Consistent marginals for a spin-½ chain with YY, X and Z terms

Each site n ∈ ℤ has a spin ½, with Pauli matrices Xₙ, Yₙ, Zₙ, and

H = Σₙ [−YₙYₙ₊₁ − 0.25 Xₙ + 0.5 Zₙ].

Bound the ground-state energy per site, e, by requiring a cluster's density matrix to look translation invariant.

Gaps and percentages come from the printed, rounded numbers, unless stated otherwise.

On sites 1, 2, 3, sharing each term equally among its copies gives

K = −(1/2) (Y₁Y₂ + Y₂Y₃) − (1/12) (X₁ + X₂ + X₃) + (1/6) (Z₁ + Z₂ + Z₃),

whose translates add up to H. The lowest of the 8 levels of K is −1.10893. So e ≥ −1.1090 (bounds are verified and rounded outwards). Averaged over translations, the true state has the same reduced density matrix (marginal) on sites 1, 2 and on 2, 3, and minimizing ⟨K⟩ under that condition raises the bound to −1.0984. To see what matters, each row below requires one more operator to have the same mean on all its copies in the cluster. Each was picked for its gain and simplicity, from up to 13 tried at that step.

operator | copies' means in the previous optimal density matrix | e ≥ | part of the full gain so far
Zₙ | −0.41, −0.29, −0.41 | −1.1028 | 58%
Xₙ | 0.25, 0.11, 0.25 | −1.0984 | 100%

The multipliers of these conditions add terms that cancel between translates. Rounded, they give the certificate

K′ = −0.5 Y₁Y₂ − 0.5 Y₂Y₃ − 0.05 X₁ − 0.15 X₂ − 0.05 X₃ + 0.1 Z₁ + 0.3 Z₂ + 0.1 Z₃.

The lowest of the 8 levels of K′ is −1.0984. So e ≥ −1.0984.

On sites 1…4, equal shares give −1.0975, and equal marginals on 1, 2, 3 and on 2, 3, 4 give −1.0864.

operator | copies' means in the previous optimal density matrix | e ≥ | part of the full gain so far | lost if only this row is dropped (from unrounded values)
Zₙ | −0.41, −0.26, −0.26, −0.41 | −1.0909 | 59% | 75%
Xₙ | 0.24, 0.12, 0.12, 0.24 | −1.0877 | 88% | 41%
YₙYₙ₊₁ | 0.902, 0.885, 0.902 | −1.0864 | 100% | 12%

Rounded, the multipliers of these conditions give

K″ = −0.26 Y₁Y₂ − 0.48 Y₂Y₃ − 0.26 Y₃Y₄ − 0.02 X₁ − 0.105 X₂ − 0.105 X₃ − 0.02 X₄ + 0.06 Z₁ + 0.19 Z₂ + 0.19 Z₃ + 0.06 Z₄.

The lowest of the 16 levels of K″ is −1.0869. So e ≥ −1.0869. The last row's −1.0864 uses the multipliers before rounding, in a separate certificate.

Matrix-product states of bond dimension χ give e ≤ −1.0781 (χ = 2) and −1.07978 (χ = 4 to 32). The best product state found has −1.07813, so the correlation energy is about 0.00165. The table's three lower bounds impose no condition, equal means for the terms of H, and equal marginals. The gap from the third to −1.07978 is given relative to the correlation energy.

cluster | states | no condition | terms of H | marginals | gap | time
1, 2 | 4 | −1.146 | −1.146 | −1.146 | 40× | 0.3 s
1, 2, 3 | 8 | −1.1090 | −1.0984 | −1.0984 | 11× | 0.01 s
1…4 | 16 | −1.0975 | −1.0864 | −1.0864 | 401% | 0.01 s
1…5 | 32 | −1.093 | −1.0824 | −1.0824 | 159% | 0.02 s
1…6 | 64 | −1.090 | −1.0810 | −1.0809 | 68% | 0.09 s
1…7 | 128 | −1.0885 | −1.08034 | −1.08026 | 29% | 2 s

Hence −1.08026 ≤ e ≤ −1.07978. The lower bound comes from the marginals on sites 1…7, by a separate certificate that is not printed. On sites 1…7, operators outside H close 14% of the gap left at −1.08034.

uncertified mean | optimum on 3 spins | on 7 | trial state
YₙYₙ₊₁ | 0.887 | 0.914 | 0.917
Xₙ | 0.169 | 0.133 | 0.131
Zₙ | −0.339 | −0.266 | −0.261

The optimum has entropy under 0.01 bits on sites 1, 2, 3 but 0.89 on 1, 2, a drop that no translation-invariant state can have. On 1…7 the drop is 0.94 bits.

With coefficient g on O = Zₙ, equal marginals within sites 1…6 and freshly optimized trial states with χ ≤ 16 give:

g | e ≥ | e ≤ | product state | gap | ⟨O⟩ at the optimum | in the trial state
0.25 | −1.031579 | −1.031502 | −1.031250 | 31% | −0.128 | −0.127
0.5 | −1.0809 | −1.07978 | −1.07813 | 68% | −0.271 | −0.261
0.75 | −1.1703 | −1.1636 | −1.1563 | 92% | −0.452 | −0.415
1 | −1.309 | −1.293 | −1.266 | 59% | −0.646 | −0.660
1.5 | −1.6942 | −1.6901 | −1.5781 | 3.7% | −0.858 | −0.869